How low can the lattice energy of rigid-ion Zn₄N₂S be, over all crystal structures?

Ions are modelled as classical hard spheres with central point charges: Zn²⁺ of radius 0.6 Å, N³⁻ of radius 1.45 Å and S²⁻ of radius 1.85 Å. Two ions that don't overlap have the energy Z_i Z_j/r, with r in Å, so the unit is e²/(4πε₀ Å), about 14.4 eV. The radii only define a model, which needn't reproduce a real compound. Bound E₀, the infimum of the Ewald energy per formula unit over all periodic arrangements with the composition Zn₄N₂S, at any density and with any cell.

Bounds are rounded outwards (lower ones down, upper ones up), and the separate crystals' energies up. Gaps come from the printed bounds, as does the final percentage saved, which is rounded up.

Onsager spreads each charge over its ion's surface. By Newton's theorem no pair energy changes, and the total with the self-energies Z²/(2R) is a nonnegative field energy. So E₀ ≥ −(16/0.6 + 18/1.45 + 4/1.85)/2 ≈ −(26.6667 + 12.4138 + 2.1622)/2 ≥ −20.63. Shells of like sign may overlap, since that only lowers their repulsion. So the cations' shells can grow by δ if the anions' shrink by δ. The best δ solves 16/(0.6 + δ)² = 18/(1.45 − δ)² + 4/(1.85 − δ)², and δ = 0.37 gives E₀ ≥ −(16/0.97 + 18/1.08 + 4/1.48)/2 ≈ −(16.4948 + 16.6667 + 2.7027)/2 ≥ −17.94.

The contact distances are Zn–Zn 1.2, Zn–N 2.05, Zn–S 2.45, N–N 2.9, N–S 3.3, S–S 3.7, and the radius ratios are 0.41 and 0.32. Each structure type (or its antitype) below has its free parameters tuned within a range and is shrunk until ions touch. Only the nearest shells are listed.
type | N around Zn | S around Zn | touching, to 0.5% | volume (Å³) | E, at most
spinel | 3 at 2.05, 1 at 3.49 | 1 at 2.46, 3 at 3.90 | Zn–N, Zn–S | 95.7 | −14.86
K₂NiF₄ (c/a = 2.8) | 0.5 at 2.06, 2 at 3.29 | 1 at 2.45, 0.5 at 2.61 | Zn–N, Zn–S | 165 | −11.69
The first is Fd-3m (origin choice 1) with a = 9.150, S at (0, 0, 0), N at (5/8, 5/8, 5/8), Zn at (0.405, 0.405, 0.405). Separate crystals, Zn₃N₂ (corundum type, −12.20) + ZnS (wurtzite type, −2.68), give −14.88, which is lower.
The spinel type lies 3.08 above the better smearing bound. No shells overlap in it, so all of that is field energy.

More generally, replace each pair energy by a smooth h_ij(r) that is no larger beyond contact. If the matrix of Fourier transforms ĥ_ij(k) is positive semidefinite, the sum of h over all pairs and self-pairs is a sum of squares over k, so E₀ ≥ −[4h_ZnZn(0) + 2h_NN(0) + h_SS(0)]/2. A semidefinite program takes h_ij as a Gaussian-smoothed pair energy plus a polynomial in r² times a Gaussian, and interval arithmetic verifies it. Its dual is the relaxed optimum, a set of neighbour shells (uncertified, and counted only above 0.02 neighbours) that no crystal need have. Gaps are relative to the best lattice energy found.
method | N touching Zn | S touching Zn | h_ZnZn(0), h_NN(0), h_SS(0) | lower bound | gap | seconds (per Gaussian width)
ionic radii | – | – | 6.667, 6.207, 2.162 | −20.63 | 39% | –
shifted radii | – | – | 4.124, 8.333, 2.703 | −17.94 | 21% | –
degree 3 | 5.05 | 1.82 | 3.514, 7.914, 2.707 | −16.30 | 9.5% | 1.3
degree 7 | 4.63 | 1.35 | 3.329, 8.010, 2.619 | −15.98 | 7.4% | 1.8
degree 15 | 4.54 | 1.3 | 3.256, 8.098, 2.629 | −15.93 | 7.1% | 3.7
degree 23 | 4.54 | 1.3 | 3.257, 8.094, 2.627 | −15.93 | 7.1% | 7.0
So −15.93 ≤ E₀ ≤ −14.88.

nearest shells | relaxed optimum | spinel type
Zn around Zn | 10.5 at 2.62, 15.2 at 3.98 | 3 at 2.46, 6 at 3.28
N around Zn | 4.54 at 2.05, 4.19 at 3.57 | 3 at 2.05, 1 at 3.49
S around Zn | 1.3 at 2.45, 0.95 at 4.04 | 1 at 2.46, 3 at 3.90
N around N | 10.5 at 2.90, 9.55 at 4.30 | 6 at 3.23, 12 at 5.60
S around N | 3.04 at 3.30, 2.64 at 4.73 | 6 at 3.79, 8 at 5.94
S around S | 11.3 at 7.14, 19.4 at 10.64 | 4 at 3.96, 12 at 6.47
Without the hard cores between like charges, the bound falls to −16.02, and the optimum has N–N pairs at 2.79 and N–S pairs at 3.26.

So forming Zn₄N₂S from the separate crystals above can save at most 7.1% of their lattice energy.